Levels of a Martin-type power law for bottom–charm mesons, bounded by its classical partition function

In the continuum in three dimensions, H = −0.4∇² + V(r), in GeV and GeV⁻¹, for a reduced mass of 1.25, with V(r) = 7r^(1/10) − 8. Bound the lowest level E for ℓ = 0, 1, 2, 3, 4, 5 and 8, from integrals of the Boltzmann factor e^(−tV). Errors, in brackets, are relative to the kinetic energy.

Bounds are rounded outwards (lower ones down, upper ones up). Errors come from the printed numbers, unless stated otherwise.

Dividing out r^ℓ makes each of these levels a ground state in D = 3 + 2ℓ dimensions. There the classical partition function is Z = cJ/(0.4t)^(D/2), with J = ∫r^(D−1) e^(−tV) dr and c = 2^(1−D)/Γ(D/2). Golden–Thompson gives e^(−tE) ≤ Z for every t (Symanzik's bound). One can instead bound the kinetic energy by the density's entropy (log-Sobolev), and then use Gibbs' variational principle. That raises the bound to E ≥ (D ln(e/2) − ln Z)/t, which is exact for an oscillator. For comparison, Hardy's inequality gives E ≥ min[V + 0.1(D − 2)²/r²]. From above, ψ = e^(−tV/2) has the energy ⟨V⟩ + 0.1t²⟨V′²⟩, where V′ = 0.7/r^(9/10). Integrals are enclosed in interval arithmetic, and errors are measured from the middle of a validated node count's interval.

For ℓ = 0, D = 3, c = 1/(2√π) and −0.4521 < E < −0.4520, with a kinetic energy near 0.359.
- Hardy's inequality gives the minimum of V + 0.1/r², at r ≈ 0.55, so E ≥ −1.076 (174%).
- Symanzik, at t = 4.4: J ≈ 377.7 and ln Z ≈ 3.821, so E ≥ −0.869 (116%).
- Log-Sobolev, at t = 4.3: J ≈ 338.28, so tE is at least about 0.9206 − 3.7449, and E ≥ −0.657 (57%). Numerically, Gibbs' step causes 93% of the unrounded error.
- The trial state, at t = 2.9: ⟨V⟩ ≈ 2.345 and ⟨V′²⟩ ≈ 0.75813, so E ≤ 2.99 (959%).

The log-Sobolev bound in the other sectors:
ℓ | c | t | J | ln Z | lower
1 | 1/(12√π) | 6.7 | 3188.9 | 2.5456 | −0.151 (36%)
2 | 1/(120√π) | 9 | 35373 | 0.6306 | 0.168 (26%)
3 | 1/(1680√π) | 11 | 448170 | −1.6532 | 0.401 (21%)
4 | 1/(30240√π) | 13.4 | 5937200 | −4.5268 | 0.589 (17%)
5 | 1/(665280√π) | 16 | 7.7286×10⁷ | −7.8832 | 0.742 (15%)
8 | 1/(17643225600√π) | 22 | 3.2661×10¹¹ | −18.3141 | 1.097 (9.9%)

The other two lower bounds, the trial state's upper bound, and the true level with its uncertified kinetic energy:
ℓ | Hardy | Symanzik | trial state | E between | ⟨T⟩
1 | −0.312 (78%) | −0.378 (95%) | 1.74 (462%) | −0.0156 and −0.0155 | 0.380
2 | 0.071 (51%) | −0.067 (86%) | 1.48 (307%) | 0.2705 and 0.2706 | 0.394
3 | 0.334 (38%) | 0.156 (82%) | 1.412 (229%) | 0.4855 and 0.4856 | 0.404
4 | 0.536 (30%) | 0.341 (77%) | 1.413 (183%) | 0.6587 and 0.6588 | 0.412
5 | 0.700 (25%) | 0.492 (75%) | 1.443 (152%) | 0.8042 and 0.8043 | 0.419
8 | 1.069 (16%) | 0.834 (70%) | 1.589 (103%) | 1.1401 and 1.1402 | 0.435

Hardy beats Symanzik for ℓ = 1, 2, 3, 4, 5 and 8, but never beats log-Sobolev here.